A quadrilateral in the magnetic field B = 4

The vertices are (0, 0), (5, 0), (4, 1) and (0, 2). Bound the lowest eigenvalue λ₁ of the continuum (−i∇ − A)², with curl A = B and hard walls.

Bounds, including that on |A|, are rounded outwards (lower ones down, upper ones up). Percentages come from the printed bounds.

The flux is 4×6.5/2π = 4.14 quanta. Take A = B(−0.1x − 0.8y + 0.8, 0.2x + 0.1y − 0.3).

corner | A/B | squared
(0, 0) | (0.8, −0.3) | 0.73
(5, 0) | (0.3, 0.7) | 0.58
(4, 1) | (−0.4, 0.6) | 0.52
(0, 2) | (−0.8, −0.1) | 0.65

So |A| ≤ 0.855B, and by the triangle inequality no √λₙ moves faster than 0.855 per unit of B. If the bound so carried for level n exceeds Ritz value n − 1, Lehmann–Goerisch restores tight lower bounds below n. Each step thus spends at least one level. At B = 0, where Lehmann–Goerisch starts the chain from Liu's bound on a higher level, 4.7684 ≤ λ₁ ≤ 4.7685. Each row carries one bound to the next field, checks it against the Ritz value below it, and encloses λ₁ there.

at the old B | new B | carried bound | Ritz | λ₁
λ₂₄ ≥ 60.59 | 0.06 | (√60.59 − 0.0513)² ≥ 59.79 | λ₂₃ ≤ 56.68 | 4.768 to 4.769
λ₂₃ ≥ 56.13 | 0.08 | (√56.13 − 0.0171)² ≥ 55.87 | λ₂₂ ≤ 53.92 | 4.768 to 4.769
λ₂₀ ≥ 51.83 | 0.22 | (√51.83 − 0.1197)² ≥ 50.12 | λ₁₉ ≤ 48.63 | 4.771 to 4.772
λ₁₉ ≥ 48.15 | 0.3 | (√48.15 − 0.0684)² ≥ 47.20 | λ₁₈ ≤ 46.19 | 4.774 to 4.775
λ₁₈ ≥ 45.75 | 0.32 | (√45.75 − 0.0171)² ≥ 45.51 | λ₁₇ ≤ 44.72 | 4.775 to 4.776
λ₁₇ ≥ 43.93 | 0.48 | (√43.93 − 0.1368)² ≥ 42.13 | λ₁₆ ≤ 41.51 | 4.783 to 4.784
λ₁₆ ≥ 41.14 | 0.64 | (√41.14 − 0.1368)² ≥ 39.40 | λ₁₅ ≤ 38.98 | 4.795 to 4.796
λ₁₅ ≥ 38.62 | 0.74 | (√38.62 − 0.0855)² ≥ 37.56 | λ₁₄ ≤ 37.20 | 4.804 to 4.805
λ₁₄ ≥ 36.88 | 0.88 | (√36.88 − 0.1197)² ≥ 35.44 | λ₁₃ ≤ 35.14 | 4.819 to 4.820
λ₁₃ ≥ 34.82 | 1.16 | (√34.82 − 0.2394)² ≥ 32.05 | λ₁₂ ≤ 31.87 | 4.857 to 4.858
λ₁₂ ≥ 31.64 | 1.24 | (√31.64 − 0.0684)² ≥ 30.87 | λ₁₁ ≤ 30.63 | 4.870 to 4.871
λ₁₁ ≥ 30.47 | 1.38 | (√30.47 − 0.1197)² ≥ 29.16 | λ₁₀ ≤ 28.92 | 4.894 to 4.895
λ₁₀ ≥ 28.77 | 1.7 | (√28.77 − 0.2736)² ≥ 25.90 | λ₉ ≤ 25.68 | 4.958 to 4.959
λ₉ ≥ 25.61 | 2 | (√25.61 − 0.2565)² ≥ 23.07 | λ₈ ≤ 22.95 | 5.031 to 5.032
λ₈ ≥ 22.84 | 2.22 | (√22.84 − 0.1881)² ≥ 21.07 | λ₇ ≤ 20.85 | 5.091 to 5.092
λ₇ ≥ 20.80 | 2.6 | (√20.80 − 0.3249)² ≥ 17.94 | λ₆ ≤ 17.79 | 5.210 to 5.211
λ₆ ≥ 17.74 | 2.78 | (√17.74 − 0.1539)² ≥ 16.46 | λ₅ ≤ 16.28 | 5.272 to 5.273
λ₅ ≥ 16.24 | 3.26 | (√16.24 − 0.4104)² ≥ 13.10 | λ₄ ≤ 12.96 | 5.457 to 5.458
λ₄ ≥ 12.92 | 3.76 | (√12.92 − 0.4275)² ≥ 10.02 | λ₃ ≤ 9.984 | 5.678 to 5.679
λ₃ ≥ 9.941 | 4 | (√9.941 − 0.2052)² ≥ 8.689 | λ₂ ≤ 7.708 | 5.79390 to 5.79392

After 20 steps with 596 quintic functions (11 s), 5.79390 ≤ λ₁ ≤ 5.79392, a width of 0.0020% of the magnetic shift, which is about 5.79392 − 4.7684 = 1.02552. Also 7.706 ≤ λ₂ ≤ 7.708. The Landau bound λ₁ ≥ B reaches 69% of λ₁, and the diamagnetic bound, which is the field-free 4.7684, reaches 82%. Uncertified, the field-free state has the position covariance C ≈ [0.356, −0.0362; −0.0362, 0.0922], so its shift B² det C/tr C ≈ 1.12 in the best linear gauge is 1.09 times the true one.